Raising a lower bound with T1 and T2 operators, a few at a time: 6 electrons in 5 orbitals of dihydroxycarbene with its C–O3 bond stretched to 2.05 Å

Dihydroxycarbene (CH₂O₂, SMILES O[C]O, with its heavy atoms numbered from the left), with its C–O3 bond stretched from 1.29 to 2.05 Å. Bond lengths in Å: O1–C 1.29. We keep 6 electrons in 5 localized RHF/6-31G orbitals, and freeze the other 18. Filled in the mean field: 1 = σ(C–O3), 2 = p(O3), 3 = sp(C). Empty: 4 = π*(O1–C), 5 = σ*(C–O3).

Let a_p and b_p remove an up and a down electron from orbital p, and E_pq = a_p†a_q + b_p†b_q. Then H = Σ h_pq E_pq + ½ Σ (pq|rs) (E_pq E_rs − δ_qr E_ps) is defined by these rounded integrals, with h_pq = h_qp and (pq|rs) = (qp|rs) = (rs|pq). Any others are set to zero. That can drop small repulsion integrals, apart from their mean field, which we add to h. With that and the rounding, this H is only a model of the active space. Energies are in millihartree.
h11 = −2972, h22 = −2794, h33 = −2422, h44 = −2048, h55 = −2320, h13 = −133, h15 = 257, h24 = −79, h35 = −180
(11|11) = 639, (11|22) = 584, (11|33) = 336, (11|44) = 333, (11|55) = 466, (22|22) = 743, (22|33) = 245, (22|44) = 249, (22|55) = 386, (33|33) = 665, (33|44) = 547, (33|55) = 505, (44|44) = 573, (44|55) = 479, (55|55) = 536
(12|12) = 42, (13|13) = 20, (14|14) = 8, (15|15) = 140, (24|24) = 13, (25|25) = 12, (34|34) = 93, (35|35) = 75, (45|45) = 24
(11|13) = 22, (11|15) = −125, (11|24) = 33, (11|35) = 55, (22|13) = 9, (22|15) = −173, (22|24) = 67, (22|35) = 43, (33|13) = −8, (33|15) = 116, (33|24) = −32, (33|35) = −10, (44|13) = 8, (44|15) = 103, (44|24) = −33, (44|35) = 5, (55|13) = 12, (55|15) = 38, (55|24) = −6, (55|35) = 22
(12|25) = −19, (12|34) = −8, (12|45) = −7, (13|15) = 6, (13|35) = 36, (14|23) = −2, (14|25) = −4, (14|34) = 8, (14|45) = 12, (15|24) = −35, (15|35) = −8, (23|34) = −10, (23|45) = −2, (24|35) = 3, (34|45) = 8

E₀ is the lowest energy of this finite-basis H for N↑ = 3 up and N↓ = 3 down electrons. Write u_p = a_p†a_p and d_p = b_p†b_p for the occupations. ⟨H⟩ is linear in the moments, the expectation values of normal-ordered products, which make up the reduced density matrices (RDMs). As H is real, we can take the state to be real, so that a product and its adjoint have the same moment. We also average every state over exchanging up and down, so that ⟨d1⟩ = ⟨u1⟩ and so on. Minimizing ⟨H⟩ over all values of the moments that meet a chosen set of necessary conditions is a semidefinite program, and gives a lower bound (the variational 2-RDM method, or bootstrap).

The N-representability conditions that we impose are:
- Sum rules: ⟨(N↑ − 3)X⟩ = ⟨(N↓ − 3)X⟩ = 0, where X is 1, a_p†a_q or b_p†b_q.
- The square O†O has ⟨O†O⟩ ≥ 0 for every real combination O of the operators in a chosen basis, so that their moment matrix ⟨A†B⟩ is positive semidefinite. It has a block for each way of changing N↑ and N↓, up to exchanging them: a†a (with b†b and 1), a†b, aa, ba, a†a†, a†b†, a and a†. Complete blocks give the P (pair), Q (hole pair) and G (particle–hole) conditions.

For a cubic operator O, the three-body terms cancel in the anticommutator {O†, O} = O†O + OO†, which we take as its square. So ⟨{O†, O}⟩ ≥ 0 is one more condition on the same moments (Erdahl). Cubic operators in the basis get blocks of their own, with entries ⟨{A†, B}⟩. The blocks are a†aa (with b†ba) and b†aa, which if complete give the T2 condition, and aaa and baa, which give T1.

This H is small enough to diagonalize, so we do that first. To make a trial state, we take the main kets of the exact lowest state, and optimize and round their amplitudes. This trial state, which we don't normalize, gives an upper bound. In its kets, pq creates the singlet pair a_p†b_q† + a_q†b_p†, and pp creates a_p†b_p†.
ψ = 500|11 22 33⟩ − 72|22 33 55⟩ − 67|11 22 44⟩ − 39|11 22 55⟩ − 31|11 24 33⟩ + 22|15 24 33⟩ − 19|13 22 55⟩ + 17|15 22 33⟩ + 10|22 44 55⟩ − 10|24 33 55⟩ − 9|11 33 44⟩ − 7|11 24 35⟩ + 6|11 22 35⟩ + 6|11 24 55⟩ − 4|11 33 55⟩ − 4|15 22 44⟩ − 3|13 24 55⟩ + 3|15 33 44⟩ + 2|11 44 55⟩ − 2|12 33 45⟩ − 2|13 22 44⟩
Its energy is U ≈ −9838.529, and its correlation energy, counted from its first ket, is 46. The orbitals hold 1.95, 1.98, 1.95, 0.05 and 0.07 electrons. By the gap we mean U minus the lower bound, and by a gain or loss a rise or fall of the lower bound. We also use E₀ to judge our progress and decide when to stop.

We start with every linear and quadratic operator in the basis. The bound is then −9840.765.

At each step we look for single operators or small groups that would rule out the current minimizer, and shortlist them, mainly by cheap estimates that use ψ. We try each candidate by solving again, and keep the one that raises the bound most per operator. Those that we show or work through are picked afterwards: the winner, and a sample that favours large gains and violations. Choices are made before rounding, and ties or very near ties are broken arbitrarily. Gains, losses and computed bounds follow from the rounded gaps, so a very small gain or loss shows as zero. Moments, matrix entries, weights and other diagnostics are each rounded from unrounded values, so they can disagree in the last digits, or show as zero when small. Numbers are computed in floating point unless they are called proved. Proved bounds are rounded outwards, and the windows between them come from the printed numbers, as do percentages. By the minimizer we mean the optimal moments, taken near their analytic centre if they aren't unique.

The dual solution is a certificate: it writes ⟨H⟩ as the bound plus nonnegative terms, such as weighted squares. A term's slack is its value in ψ, so the slacks add up to the gap and show where the bound, or ψ, falls short. In a tight certificate, an operator's square can therefore have a large weight only if the operator nearly annihilates ψ. A certificate's split into squares isn't unique, so squares that we quote in different places can come from different splits. If a square averages to −v at the minimizer, forcing it up to zero should raise the bound by about kv²/2, where k is its stiffness. A new operator often gains more than that, since it allows other squares too. One extra solve gives the stiffness of every square: 1/k = gᵀ(∇²Φ)⁻¹g, where g is the gradient of that average with respect to the independent moments, and Φ = −μ Σ log det is the interior-point solver's barrier, summed over the blocks and scalar inequalities, at the central path's point with μ = gap/200.

Step 1. The gap is 2.236. We try 12 candidates, and show 5.
Terms with most slack, taking at most one from each block: the square of a1†a5 + b1†b5 + 0.88 u3 − 2.31 + … with weight 110 has 0.5; the square of a3†b3† + 0.17 a1†b1† + 0.14 a4†b4† + 0.11 a5†b5† + … with weight 551 has 0.39; the square of a3†b3 + 0.38 a1†b3 − 0.33 a5†b5 − 0.29 a1†b5 + … with weight 243 has 0.19.
(a) The minimizer has ⟨u4⟩ = 0.035 (0.026 in ψ). For A = b4a4a3, B = b5a5a3 and C = b1a3a1,
⟨{A†, A}⟩ = 1 − ⟨u3⟩ − 2⟨u4⟩ + ⟨u3u4⟩ + ⟨u3d4⟩ + ⟨u4d4⟩ = 0.0001
⟨{A†, B}⟩ = ⟨a4†b4†b5a5⟩ = 0.0123, ⟨{B†, B}⟩ = 1 − ⟨u3⟩ − 2⟨u5⟩ + ⟨u3u5⟩ + ⟨u3d5⟩ + ⟨u5d5⟩ = 0.036
⟨{A†, C}⟩ = −⟨a1†b1†b4a4⟩ = 0.002, ⟨{B†, C}⟩ = −⟨a1†b1†b5a5⟩ = 0.137, ⟨{C†, C}⟩ = 1 − 2⟨u1⟩ − ⟨u3⟩ + ⟨u1u3⟩ + ⟨u1d1⟩ + ⟨u1d3⟩ = 0.94
So O = A − 0.5B + 0.1C has ⟨{O†, O}⟩ = −0.0071, against 0.0032 in ψ.
Adding b1a3a1, b4a4a3 and b5a5a3 would give the enlarged matrix the lowest eigenvalue −0.0064, whose eigenvector's square has stiffness 22000, which suggests a gain of 0.45. They gain 0.354, though none of them helps alone.
(b) The minimizer has ⟨u4d5⟩ = 0.013 (0.003 in ψ) and ⟨u1d4⟩ = 0.030 (0.023 in ψ). For A = b4†a5a1,
⟨{A†, A}⟩ = ⟨u4⟩ + ⟨u1u5⟩ − ⟨u1d4⟩ − ⟨u4d5⟩ = −0.00039
So O = A has ⟨{O†, O}⟩ = −0.00039, against 0.0076 in ψ.
Adding b4†a5a1 would give eigenvalue −0.00039 and stiffness 24000, so we expect 0.002. It gains 0.002.
Gains from other candidates: b1†a5a4, b4†a5a1 and b5†a4a1 → 0.335; b4†a5a1 and b5†a4a1 → 0.162; b4a4a1, b4a4a3 and b5a5a3 → 0.231.
We keep b1a3a1, b4a4a3 and b5a5a3. To see why b5a5a3 and b1a3a1 go together, note that b5a5a3|22 33 55⟩ = −b1a3a1|11 22 33⟩. These kets have amplitudes −72 and 500 in ψ, so they cancel in b5a5a3 − 0.14 b1a3a1. Its square averages to 0.019 in ψ, against 0.038 for b5a5a3 alone. The new certificate has b1a3a1 in the square of b4a4a3 − 0.49 b5a5a3 + 0.07 b1a3a1, with weight 70.

Step 2. The gap is 1.882. We try 27 candidates, and show 11.
(a) The minimizer has ⟨u1d1⟩ = 0.961 (0.966 in ψ) and ⟨u5⟩ = 0.0376 (0.0350 in ψ). For A = b1a5a1, B = b3a5a3 and C = b4a5a4,
⟨{A†, A}⟩ = 1 − 2⟨u1⟩ − ⟨u5⟩ + ⟨u1u5⟩ + ⟨u1d1⟩ + ⟨u1d5⟩ = 0.0034
⟨{A†, B}⟩ = ⟨a1†b1†b3a3⟩ = 0.0123, ⟨{B†, B}⟩ = 1 − 2⟨u3⟩ − ⟨u5⟩ + ⟨u3u5⟩ + ⟨u3d3⟩ + ⟨u3d5⟩ = 0.039
⟨{A†, C}⟩ = ⟨a1†b1†b4a4⟩ = −0.003, ⟨{B†, C}⟩ = ⟨a3†b3†b4a4⟩ = −0.128, ⟨{C†, C}⟩ = 1 − 2⟨u4⟩ − ⟨u5⟩ + ⟨u4u5⟩ + ⟨u4d4⟩ + ⟨u4d5⟩ = 0.93
So O = A − 0.5B − 0.06C has ⟨{O†, O}⟩ = −0.0031, against 0.0029 in ψ.
Adding b1a5a1, b3a5a3 and b4a5a4 would give eigenvalue −0.0040 and stiffness 25000, so we expect 0.20. They gain 0.212, and separately they gain 0.008, 0.045 and 0.017.
(b) The minimizer has ⟨u1d1⟩ = 0.961 (0.966 in ψ) and ⟨u4⟩ = 0.034 (0.026 in ψ). For A = b1a5a1, B = b4a4a3, C = b3a5a3 and D = b4a4a1,
⟨{A†, A}⟩ = 1 − 2⟨u1⟩ − ⟨u5⟩ + ⟨u1u5⟩ + ⟨u1d1⟩ + ⟨u1d5⟩ = 0.0034
⟨{A†, B}⟩ = 0, ⟨{B†, B}⟩ = 1 − ⟨u3⟩ − 2⟨u4⟩ + ⟨u3u4⟩ + ⟨u3d4⟩ + ⟨u4d4⟩ = 0.0044
⟨{A†, C}⟩ = ⟨a1†b1†b3a3⟩ = 0.0123, ⟨{B†, C}⟩ = ⟨a3†b5†b4a4⟩ = −0.0048, ⟨{C†, C}⟩ = 1 − 2⟨u3⟩ − ⟨u5⟩ + ⟨u3u5⟩ + ⟨u3d3⟩ + ⟨u3d5⟩ = 0.0394
⟨{A†, D}⟩ = ⟨a1†b5†b4a4⟩ = 0.0011, ⟨{B†, D}⟩ = −⟨a1†a3⟩ + ⟨u4a1†a3⟩ + ⟨d4a1†a3⟩ = −0.007, ⟨{C†, D}⟩ = 0, ⟨{D†, D}⟩ = 1 − ⟨u1⟩ − 2⟨u4⟩ + ⟨u1u4⟩ + ⟨u1d4⟩ + ⟨u4d4⟩ = 0.04
So O = A − 0.5B − 0.4C − 0.1D has ⟨{O†, O}⟩ = −0.0015, against 0.0062 in ψ.
Adding b4a4a1, b1a5a1 and b3a5a3 would give eigenvalue −0.0036 and stiffness 37000, so we expect 0.24. They gain 0.251, and separately they gain 0.076, 0.008 and 0.045.
Gains from other candidates: b4†a5a4 and b5†a5a1 → 0.051; b4a4a1 → 0.076; b1a5a1, b4a5a2 and b3a5a3 → 0.221; b1a5a1 and b3a5a3 → 0.162; b1a5a1, b3a5a3 and b2a5a4 → 0.222; b3a5a1 → 0.048; b5a4a2 → 0.008; b3a5a3 → 0.045; b2a5a4 → 0.008.
We keep b4a4a1, b1a5a1 and b3a5a3. The new certificate has b3a5a3 in the square of b4a4a3 − 0.69 b1a5a1 − 0.54 b5a5a3 + 0.24 b3a5a3 + …, with weight 64, and its cross terms with b3a5a3 supply 31 of the coefficient 32 of ⟨a3†b5†b4a4⟩ in ⟨H⟩.

Step 3. The gap is 1.631. We try 41 candidates, and show 6.
Terms with most slack: the square of a1†a5 + b1†b5 + 0.8 u3 − 2.3 + … with weight 140 has 0.38; the square of a3†b3† + 0.16 a1†b1† + 0.14 a4†b4† + 0.11 a1†b3† + … with weight 561 has 0.31.
Gains from some candidates: u3a4, b3†b4a3 and d3a4 → 0.023; b1†a3a2, b3†a3a2 and b4†a4a2 → 0.146; b3a3a1, b5a5a1 and b4a5a2 → 0.161; b4a5a2 → 0.030; b1a5a3 → 0.014; b4a5a4 → 0.032.
A larger group can help where its members can't. So when progress is slow, we may also add many of a block's operators at once, and repeatedly drop those that the certificate needs least. Of the groups along the way that are small enough for one step (never over 14) and keep over 15% of the gain that the pruning starts with, we take the one that gains most per operator. Blocks that are hardly violated or lack fewer than four operators are left out. A dash means that the operators added gain too little to be worth pruning, or that pruning left no such group. In block a†aa the pruning starts from only 64 of the missing operators.
block | lowest eigenvalue if complete | missing operators | gain from all | group left by pruning | its gain | per operator
a†aa | −0.0079 | 175 | 1.568 | u1a3, u2a5, u3a5, u4a5, u5a3, d1a3, d1a5, b1†b5a5, d2a5, b3†b1a3, d3a5, b5†b3a3, b5†b1a5, d5a5 | 0.258 | 0.018
b†aa | −0.0056 | 50 | 1.238 | b1†a3a1, b1†a3a2, b3†a3a1, b3†a5a1, b3†a3a2, b4†a4a2, b5†a5a1 | 0.358 | 0.051
baa | −0.0060 | 44 | 1.131 | b4a3a1, b3a4a1, b1a4a3, b3a4a3, b5a4a3, b4a5a3, b1a5a4, b3a5a4 | 0.476 | 0.060
We keep b4a3a1, b3a4a1, b1a4a3, b3a4a3, b5a4a3, b4a5a3, b1a5a4 and b3a5a4.

Step 4. The gap is 1.155. We try 30 candidates, and show 7.
(a) The minimizer has ⟨u4⟩ = 0.030 (0.026 in ψ). For A = b4a4a3, B = b5a5a3, C = b4a3a2 and D = b1a3a1,
⟨{A†, A}⟩ = 1 − ⟨u3⟩ − 2⟨u4⟩ + ⟨u3u4⟩ + ⟨u3d4⟩ + ⟨u4d4⟩ = 0.00681
⟨{A†, B}⟩ = ⟨a4†b4†b5a5⟩ = 0.01071, ⟨{B†, B}⟩ = 1 − ⟨u3⟩ − 2⟨u5⟩ + ⟨u3u5⟩ + ⟨u3d5⟩ + ⟨u5d5⟩ = 0.03924
⟨{A†, C}⟩ = ⟨a2†a4⟩ − ⟨u3a2†a4⟩ − ⟨d4a2†a4⟩ = −0.00475, ⟨{B†, C}⟩ = −⟨a2†b4†b5a5⟩ = −0.00061, ⟨{C†, C}⟩ = 1 − ⟨u2⟩ − ⟨u3⟩ − ⟨u4⟩ + ⟨u2u3⟩ + ⟨u2d4⟩ + ⟨u3d4⟩ = 0.01024
⟨{A†, D}⟩ = −⟨a1†b1†b4a4⟩ = 0.00522, ⟨{B†, D}⟩ = −⟨a1†b1†b5a5⟩ = 0.1358, ⟨{C†, D}⟩ = ⟨a1†b1†b4a2⟩ = 0.0002, ⟨{D†, D}⟩ = 1 − 2⟨u1⟩ − ⟨u3⟩ + ⟨u1u3⟩ + ⟨u1d1⟩ + ⟨u1d3⟩ = 0.941
So O = A − 0.49B + 0.4C + 0.06D has ⟨{O†, O}⟩ = −0.00015, against 0.0026 in ψ.
Adding b4a3a2 would give eigenvalue −0.0011 and stiffness 81000, so we expect 0.049. It gains 0.093.
(b) The minimizer has ⟨a3†b3†b5a5⟩ = −0.084 (−0.074 in ψ; coefficient 150 in ⟨H⟩) and ⟨d3a1†a3⟩ = 0.0073 (0.0062 in ψ; coefficient −32 in ⟨H⟩). For A = b3†a5a1, B = b3†a5a3 and C = b5†a3a1,
⟨{A†, A}⟩ = ⟨u3⟩ + ⟨u1u5⟩ − ⟨u1d3⟩ − ⟨u3d5⟩ = 0.0066
⟨{A†, B}⟩ = ⟨u5a1†a3⟩ − ⟨d3a1†a3⟩ = 0.0017, ⟨{B†, B}⟩ = ⟨u3⟩ + ⟨u3u5⟩ − ⟨u3d3⟩ − ⟨u3d5⟩ = 0.0020
⟨{A†, C}⟩ = −⟨a3†b3†b5a5⟩ = 0.084, ⟨{B†, C}⟩ = ⟨a1†b3†b5a5⟩ = 0.034, ⟨{C†, C}⟩ = ⟨u5⟩ + ⟨u1u3⟩ − ⟨u1d5⟩ − ⟨u3d5⟩ = 0.94
So O = A + 0.6B − 0.1C has ⟨{O†, O}⟩ = −0.0021, against 0.00005 in ψ.
Adding b3†a5a1, b3†a5a3 and b5†a3a1 would give eigenvalue −0.0016 and stiffness 62000, so we expect 0.079. They gain 0.102, though none of them helps alone.
Gains from other candidates: b1a2a1 and b5a5a2 → 0.080; b3a3a1 → 0.027; b5a3a1 → 0.051; b2a4a3 → 0.088; b1a5a3 → 0.042.
We keep b4a3a2, which takes three electrons from p(O3), sp(C) and π*(O1–C). Since b4a3a2 takes an electron from the nearly empty π*(O1–C), and its adjoint puts an electron into the nearly full p(O3), both nearly annihilate ψ, and its square averages to only 0.0085 there. The new certificate has b4a3a2 in the square of b4a4a3 − 0.49 b5a5a3 − 0.36 b1a5a1 + 0.2 b4a3a2 + …, with weight 118, and its cross terms with b4a3a2 supply −47 of the coefficient −88 of ⟨u3a2†a4⟩ in ⟨H⟩.

Step 5. The gap is 1.062. We try 30 candidates, and show 9.
Slack in each block or other part of the certificate, leaving out any that rounds to zero: a†a 0.28, a†b 0.05, ba 0.12, a†a† 0.06, a†b† 0.33, baa 0.22.
The minimizer has ⟨u5⟩ = 0.0359 (0.0350 in ψ) and ⟨a3†b3†b5a5⟩ = −0.083 (−0.074 in ψ; coefficient 150 in ⟨H⟩). For A = b5a5a1, B = b2a5a4, C = b3a3a1 and D = b1a3a1,
⟨{A†, A}⟩ = 1 − ⟨u1⟩ − 2⟨u5⟩ + ⟨u1u5⟩ + ⟨u1d5⟩ + ⟨u5d5⟩ = 0.00803
⟨{A†, B}⟩ = ⟨a1†b5†b2a4⟩ = 0.0012, ⟨{B†, B}⟩ = 1 − ⟨u2⟩ − ⟨u4⟩ − ⟨u5⟩ + ⟨u2d4⟩ + ⟨u2d5⟩ + ⟨u4u5⟩ = 0.010
⟨{A†, C}⟩ = ⟨a3†b3†b5a5⟩ = −0.0829, ⟨{B†, C}⟩ = 0, ⟨{C†, C}⟩ = 1 − ⟨u1⟩ − 2⟨u3⟩ + ⟨u1u3⟩ + ⟨u1d3⟩ + ⟨u3d3⟩ = 0.946
⟨{A†, D}⟩ = ⟨a1†b3†b5a5⟩ = 0.0341, ⟨{B†, D}⟩ = 0, ⟨{C†, D}⟩ = −⟨a1†a3⟩ + ⟨d1a1†a3⟩ + ⟨d3a1†a3⟩ = 0.002, ⟨{D†, D}⟩ = 1 − 2⟨u1⟩ − ⟨u3⟩ + ⟨u1u3⟩ + ⟨u1d1⟩ + ⟨u1d3⟩ = 0.94
So O = A − 0.1B + 0.09C − 0.04D has ⟨{O†, O}⟩ = −0.00061, against 0.00050 in ψ.
Adding b3a3a1, b5a5a1 and b2a5a4 would give eigenvalue −0.0010 and stiffness 97000, so we expect 0.049. They gain 0.087, and separately they gain 0.033, 0.031 and 0.008.
Other candidates:
add | lowest eigenvector of the enlarged matrix | eigenvalue −v | eigenvector's square in ψ | k | kv²/2 | gain
b3†a5a1, b3†a5a3, b5†a3a1 | 0.9 b3†a5a1 + 0.5 b3†a5a3 − 0.09 b5†a3a1 | −0.0016 | 0.00009 | 58000 | 0.074 | 0.088
b1a2a1 | 0.6 b3a5a4 − 0.6 b5a4a3 + 0.4 b1a5a4 + 0.019 b1a2a1 + … | −0.00028 | 0.00027 | 1400000 | 0.055 | 0.048
b5a2a1 | 0.6 b3a5a4 − 0.5 b5a4a3 − 0.3 b3a4a1 + 0.1 b5a2a1 + … | −0.00017 | 0.00041 | 2100000 | 0.030 | 0.030
b5a3a1 | 0.8 b4a4a3 − 0.4 b5a5a3 + 0.4 b5a3a1 + 0.2 b4a4a1 + … | −0.00074 | 0.00032 | 57000 | 0.016 | 0.029
b1a4a1 | 0.6 b3a5a4 − 0.6 b5a4a3 + 0.3 b1a5a4 − 0.08 b1a4a1 + … | −0.00018 | 0.00051 | 1300000 | 0.021 | 0.027
b4a5a2 | 0.8 b4a4a3 − 0.4 b5a5a3 − 0.4 b1a5a1 + 0.09 b4a5a2 + … | −0.000049 | 0.00058 | 1000000 | 0.001 | 0.004
b1a5a3 | 0.8 b4a4a3 − 0.4 b5a5a3 − 0.4 b1a5a3 + 0.1 b4a4a1 + … | −0.00065 | 0.00028 | 61000 | 0.013 | 0.018
b5a5a4 | 0.6 b3a5a4 − 0.6 b5a4a3 − 0.3 b3a4a1 − 0.04 b5a5a4 + … | −0.00043 | 0.00049 | 310000 | 0.029 | 0.051
We keep b5a5a4, which takes three electrons from π*(O1–C) and σ*(C–O3). Note that (b3a4a3)†|11 22 55⟩ = −(b5a5a4)†|11 22 33⟩. These kets have amplitudes −39 and 500 in ψ, so they cancel in the adjoint of b3a4a3 − 0.078 b5a5a4. Its square averages to 0.0083 in ψ, against 0.014 for b3a4a3 alone. The new certificate has b5a5a4 in the square of b3a5a4 − 0.73 b5a4a3 − 0.55 b3a4a1 + 0.4 b3a4a3 − 0.37 b1a4a3 − 0.03 b5a5a4 + …, with weight 89, and its cross terms with b5a5a4 supply −5.4 of the coefficient −32 of ⟨a1†b3†b5a5⟩ in ⟨H⟩.

Step 6. The gap is 1.011. We try 29 candidates, and show 5.
Terms with most slack: the square of a3†b3† + 0.14 a4†b4† + 0.13 a1†b3† + 0.13 a3†b1† + … with weight 551 has 0.24; the square of a1†a5 + b1†b5 + 0.67 u4 − 2.14 + … with weight 178 has 0.19.
Gains from some candidates: b3†a5a1, b3†a5a3 and b5†a3a1 → 0.095; b3a3a1 → 0.040; b5a3a1 → 0.037; b4a5a1 → 0.020; b1a5a3 → 0.023.
We again add many operators at once and prune them. In block a†aa the pruning starts from only 64 of the missing operators.
block | lowest eigenvalue if complete | missing operators | gain from all | group left by pruning | its gain | per operator
a†aa | −0.0031 | 175 | 0.948 | u1a3, u2a5, a3†a5a1, u3a5, u4a5, u5a3, b1†b2a4, d1a5, d2a5, b3†b1a5, b5†b3a3, b5†b4a4, b5†b1a5, d5a5 | 0.055 | 0.0039
b†aa | −0.0021 | 50 | 0.618 | b1†a3a1, b3†a3a1, b3†a5a1, b3†a4a2, b3†a5a3, b4†a3a2, b5†a3a1, b5†a5a1 | 0.200 | 0.025
baa | −0.0018 | 34 | 0.511 | b1a2a1, b3a2a1, b1a3a2, b3a3a2, b4a4a2, b1a5a2, b5a5a2 | 0.260 | 0.037
We keep b3a3a1, which takes three electrons from σ(C–O3) and sp(C).

Step 7. The gap is 0.971. We try 30 candidates, and show 9.
add | eigenvector | −v | in ψ | k | kv²/2 | gain
b3†a5a1, b3†a5a3, b5†a3a1 | 0.9 b3†a5a1 + 0.5 b3†a5a3 − 0.09 b5†a3a1 | −0.0017 | 0.00008 | 64000 | 0.092 | 0.102
b1a2a1 | 0.6 b3a5a4 − 0.5 b5a4a3 + 0.4 b1a5a4 + 0.018 b1a2a1 + … | −0.00020 | 0.00021 | 1500000 | 0.030 | 0.036
b5a2a1 | 0.7 b3a5a4 − 0.4 b5a4a3 − 0.4 b3a4a1 + 0.06 b5a2a1 + … | −0.000021 | 0.00032 | 5000000 | 0.001 | 0.003
b2a5a1 | 0.7 b4a5a3 − 0.5 b4a3a1 + 0.4 b3a5a4 + 0.1 b2a5a1 + … | −0.000068 | 0.00010 | 2200000 | 0.005 | 0.008
b3a5a1, b5a5a1, b4a5a2 | 0.9 b5a5a1 + 0.4 b3a5a1 − 0.2 b4a5a2 + 0.1 b4a4a1 + … | −0.0012 | 0.00042 | 70000 | 0.050 | 0.064
b5a5a1 | b5a5a1 + 0.1 b5a5a3 − 0.1 b4a4a3 + 0.09 b3a3a1 + … | −0.00060 | 0.00056 | 93000 | 0.017 | 0.021
b5a5a1, b1a5a3 | 0.8 b5a5a1 − 0.4 b4a4a3 + 0.3 b1a5a3 + 0.3 b5a5a3 + … | −0.00092 | 0.00026 | 75000 | 0.032 | 0.042
b5a4a2 | 0.8 b4a4a3 − 0.4 b5a5a3 − 0.3 b1a5a1 + 0.2 b5a4a2 + … | −0.000037 | 0.00040 | 780000 | 0.001 | 0.002
b1a5a3 | 0.8 b4a4a3 − 0.4 b5a5a3 − 0.4 b1a5a3 + 0.2 b4a4a1 + … | −0.00046 | 0.00014 | 97000 | 0.010 | 0.017
We keep b1a2a1, which takes three electrons from σ(C–O3) and p(O3). Note that b1a5a4|15 24 33⟩ = −b1a2a1|11 22 33⟩. These kets have amplitudes 22 and 500 in ψ, so they cancel in b1a5a4 + 0.044 b1a2a1. Its square averages to 0.0035 in ψ, against 0.0052 for b1a5a4 alone.

Step 8. The gap is 0.935. We try 30 candidates, and show 5.
Gains from some candidates: b3†a5a1, b3†a5a3 and b5†a3a1 → 0.090; b2a3a1 → 0.028; b5a3a1 → 0.021; b3a5a2 → 0.025; b5a5a2 → 0.008.
We again add many operators at once and prune them. In block a†aa the pruning starts from only 64 of the missing operators.
block | lowest eigenvalue if complete | missing operators | gain from all | group left by pruning | its gain | per operator
a†aa | −0.0030 | 175 | 0.872 | u2a5, a3†a5a1, u3a5, u4a5, a5†a3a1, b1†b2a4, d1a5, b3†b5a1, b3†b5a3, b3†b1a5, b3†b5a5, b5†b1a3, b5†b3a3, d5a5 | 0.093 | 0.0066
b†aa | −0.0018 | 50 | 0.542 | b3†a5a1, b3†a5a3, b5†a3a1 | 0.090 | 0.030
baa | −0.0017 | 32 | 0.435 | b3a2a1, b2a3a1, b5a5a1, b1a3a2, b3a3a2, b4a4a2, b1a5a2, b5a5a2 | 0.267 | 0.033
We keep b3a2a1, b2a3a1, b5a5a1, b1a3a2, b3a3a2, b4a4a2, b1a5a2 and b5a5a2.

Step 9. The gap is 0.668. We try 28 candidates, and show 9.
Slack by part: a†a 0.20, a†b 0.01, a†a† 0.03, a†b† 0.24, baa 0.19.
add | eigenvector | −v | in ψ | k | kv²/2 | gain
b3†a5a1, b3†a5a3, b5†a3a1 | 0.8 b3†a5a1 + 0.5 b3†a5a3 − 0.09 b5†a3a1 | −0.0010 | 0.00006 | 160000 | 0.080 | 0.101
b3†a5a1, b5†a3a1 | b3†a5a1 − 0.08 b5†a3a1 | −0.00043 | 0.00015 | 290000 | 0.027 | 0.032
b2a2a1 | 0.9 b5a5a1 + 0.3 b4a4a3 + 0.09 b4a4a1 + 0.013 b2a2a1 + … | −0.00016 | 0.00026 | 800000 | 0.010 | 0.013
b4a2a1 | b5a5a1 − 0.1 b4a4a3 + 0.1 b5a5a3 − 0.07 b4a2a1 + … | −0.00012 | 0.00037 | 760000 | 0.005 | 0.007
b5a3a1 | 0.8 b4a4a3 − 0.4 b5a5a3 − 0.2 b5a5a1 + 0.2 b5a3a1 + … | −0.00020 | 0.00019 | 320000 | 0.006 | 0.016
b5a4a1 | 0.5 b5a5a2 − 0.5 b5a4a1 + 0.5 b4a4a2 − 0.3 b3a5a4 + … | −0.00039 | 0.00034 | 200000 | 0.015 | 0.021
b4a5a2 | b5a5a1 − 0.2 b4a5a2 + 0.1 b4a4a1 + 0.1 b4a4a3 + … | −0.00012 | 0.00033 | 490000 | 0.004 | 0.006
b2a4a3 | 0.8 b4a4a3 − 0.4 b5a5a3 − 0.2 b1a5a1 − 0.1 b2a4a3 + … | −0.000025 | 0.00036 | 4800000 | 0.002 | 0.004
b1a5a3 | 0.7 b4a4a3 − 0.5 b5a5a1 − 0.4 b5a5a3 − 0.3 b1a5a3 + … | −0.00032 | 0.00011 | 260000 | 0.013 | 0.025
We keep b3†a5a1, b3†a5a3 and b5†a3a1. Note that b3†a5a1|11 22 55⟩ = −b5†a3a1|11 22 33⟩. These kets have amplitudes −39 and 500 in ψ, so they cancel in b3†a5a1 − 0.078 b5†a3a1. Its square averages to 0.00012 in ψ, against 0.0060 for b3†a5a1 alone. The new certificate has b5†a3a1 in the square of b3†a5a1 + 0.61 b3†a5a3 − 0.11 b5†a3a1, with weight 169, and its cross terms with b5†a3a1 supply 36 of the coefficient 150 of ⟨a3†b3†b5a5⟩ in ⟨H⟩.

At step 2 we also tried adding many operators at once and pruning them, but got no better small group. With 29 operators added, the bound is −9839.096 and the gap is 0.567. We stop here to keep the program small.

To judge what completing one block would gain, we can add up kv²/2 over the negative eigenvectors that it would have at the last minimizer:
block | lowest eigenvalue | Σ kv²/2 | gain
a†aa | −0.0012 | 0.60 | 0.504
b†aa | −0.0010 | 0.14 | 0.204
aaa | 0 | 0 | 0.000
baa | −0.00067 | 0.057 | 0.116
Completing every cubic block would leave a gap of 0.060.

The sum-of-squares certificate for the conditions that we chose, rounded to rational numbers and verified in exact arithmetic, proves E₀ ≥ −9839.097. These are some of its main squares:
weight | operator | slack
451 | a3†b3† + 0.23 a1†b3† + 0.23 a3†b1† + 0.14 a4†b4† + … | 0.13
247 | b1†b5 + 0.62 a1†a5 + 0.58 d3 − 1.89 + … | 0.12
173 | b3a5a4 − 0.48 b5a4a3 − 0.43 b3a4a1 + 0.4 b4a5a3 + … | 0.03
169 | b3†a5a1 + 0.61 b3†a5a3 − 0.11 b5†a3a1 | 0.01
151 | b4a4a3 − 0.49 b5a5a3 + 0.26 b5a5a1 − 0.23 b1a5a1 + … | 0.06
119 | b4a4a2 + 0.74 b5a5a2 + 0.55 b1a5a4 + 0.24 b3a4a3 + … | 0.04
Since b4a4a2 takes an electron from the nearly empty π*(O1–C), and its adjoint puts an electron into the nearly full p(O3), both nearly annihilate ψ, and its square averages to only 0.017 there.

With the trial state, we have proved −9839.097 ≤ E₀ ≤ −9838.528, a window of 0.569, or 1.2% of ψ's correlation energy. Our earlier diagonalization gave E₀ ≈ −9838.581, so the lower bound is off by 0.516 and the upper by 0.053.